Contact forces on a line: energy bounds for AAABBB with masses 3 : 1

Particles on a continuous line, at zero total momentum, have H = Σpᵢ²/2mᵢ − Σgᵢⱼ δ(xᵢ − xⱼ), with ħ = 1, masses m_A = 3 and m_B = 1, and couplings g_AA = 2, g_AB = 2 and g_BB = 1. Like particles are bosons. Bound the bottom E of the spectrum of AAABBB, and test its stability.

Bounds given as decimals are rounded outwards (lower ones down, upper ones up), and decimal values of ε down. Percentages come from the printed numbers.

Pairs. If the kinetic energy is shared out as Σaᵢⱼpᵢⱼ², with pᵢⱼ conjugate to xᵢ − xⱼ, each attractive pair contributes at least −g²/4a. With μ the reduced mass, the naive a = 1/(10μ) drops the pairs' overall motion, and Hall and Post's a = (mᵢ + mⱼ)/(2μΣm) does not. Their optimized version also mixes spectators' momenta into each pᵢⱼ (particles are numbered alphabetically). Percentages are gaps to the best upper bound, relative to its size.
The attractive pairs AA, AB and BB get a = (1/15, 2/15, 1/5) and E ≥ 3 × (−15) + 9 × (−15/2) + 3 × (−5/4) = −465/4 (131%), or a = (1/6, 2/9, 1/6) and E ≥ 3 × (−6) + 9 × (−9/2) + 3 × (−3/2) = −63 (25%). Optimizing gained nothing, once the mixing was rounded to simple fractions.

Orderings. Cut space into the orderings of the particles, and split each contact's g into shares y and y′ for the two orderings that meet there. In one ordering, give the particles numbers u that step up by y from left to right. Completing the squares |∂ᵢΨ + 2mᵢuᵢΨ|², with Σmu shifted to 0, absorbs those shares and leaves the energy ε = −2[Σmu² − (Σmu)²/Σm], so E ≥ min ε. One choice is y = g/2. Another is Barta's, 2mᵢuᵢ = −∂ᵢ ln ψ for ψ = exp(−Σκᵢⱼ|xᵢ − xⱼ|) with κ = μg, and then ε is ψ's local energy. Mirror images are counted together.
Here κ = 3 (AA), 3/2 (AB) and 1/2 (BB).
ordering | ε for y = g/2 | 2mu from ψ | its ε
AAABBB | −329/8 | −21/2, −9/2, 3/2, 7/2, 9/2, 11/2 | −107/2
AABABB | −449/8 | −21/2, −9/2, 1/2, 9/2, 9/2, 11/2 | −101/2
AABBAB | −449/8 | −21/2, −9/2, 1/2, 3/2, 15/2, 11/2 | −95/2
AABBBA | −449/8 | −21/2, −9/2, 1/2, 3/2, 5/2, 21/2 | −89/2
ABAABB | −1259/24 | −21/2, −5/2, −3/2, 9/2, 9/2, 11/2 | −101/2
ABABAB | −137/2 | −21/2, −5/2, −3/2, 3/2, 15/2, 11/2 | −95/2
ABABBA | −137/2 | −21/2, −5/2, −3/2, 3/2, 5/2, 21/2 | −89/2
ABBAAB | −323/6 | −21/2, −5/2, −3/2, 3/2, 15/2, 11/2 | −95/2
BAAABB | −947/24 | −11/2, −15/2, −3/2, 9/2, 9/2, 11/2 | −107/2
BAABAB | −323/6 | −11/2, −15/2, −3/2, 3/2, 15/2, 11/2 | −101/2
Halving is limited by ABABAB, where u = (0, 1, 2, 3, 4, 5) and E ≥ −2[95 − 27²/12] = −137/2 (36%). Barta's choice is limited by AAABBB, and gives E ≥ −107/2 (6.4%).

Best shares. Maximizing min ε, with y + y′ ≥ g at each contact, is a convex problem, whose solution is rounded here. The last column compares its multipliers with the orderings' probabilities in the best one-term trial state shown below, each rounded so that they add up to 1.
ordering | y | ε | probability
AAABBB | 1, 1, 1.38, 0.5, 0.5 | −50.33 | 0.110 / 0.102
AABABB | 1, 0.985, 0.62, 1.335, 0.5 | −50.31 | 0.096 / 0.095
AABBAB | 1, 1.018, 0.5, 0.665, 1.303 | −50.32 | 0.068 / 0.073
AABBBA | 1, 1.048, 0.5, 0.5, 0.697 | −50.33 | 0.032 / 0.038
ABAABB | 0.599, 1.015, 1, 1.363, 0.5 | −50.32 | 0.110 / 0.110
ABABAB | 0.624, 0.982, 0.963, 0.637, 1.323 | −50.32 | 0.079 / 0.084
ABABBA | 0.648, 0.952, 1, 0.5, 0.677 | −50.32 | 0.037 / 0.044
ABBAAB | 0.653, 0.5, 1.037, 1, 1.352 | −50.32 | 0.078 / 0.084
BAAABB | 1.401, 1, 1, 1.393, 0.5 | −50.34 | 0.226 / 0.209
BAABAB | 1.376, 1, 1, 0.607, 1.347 | −50.32 | 0.164 / 0.161
So E ≥ −50.34, and with six decimals in y, E ≥ −50.320 (0.074%, 0.1 s).

Upper bounds. The state exp(−Σ c × gap between neighbours) is continuous if each rate c depends only on the two groups that the gap separates, and an ordering then has weight Π1/c, as does its mirror image.
Barta's ψ has c = 21/2 (A|AABBB), 11/2 (B|AAABB), 15 (AA|ABBB), 13 (AB|AABB), 10 (BB|AAAB), 27/2 (AAA|BBB) and 29/2 (AAB|ABB), and the weighted mean of its ε gives E ≤ −50.21. A sum of six such terms gives −50.283 (1.8 s).

Result. The same method bounds the fragments, whose energies are the break-up thresholds. For the whole cluster, −50.320 ≤ E ≤ −50.283. The thresholds obey E(AAABB) ≥ −34.860, E(AABBB) ≥ −23.202, E(AAAB) + E(BB) ≥ −22.417 and E(AABB) + E(AB) ≥ −16.043, and the rest are no lower than the last, so AAABBB is stable by at least 15.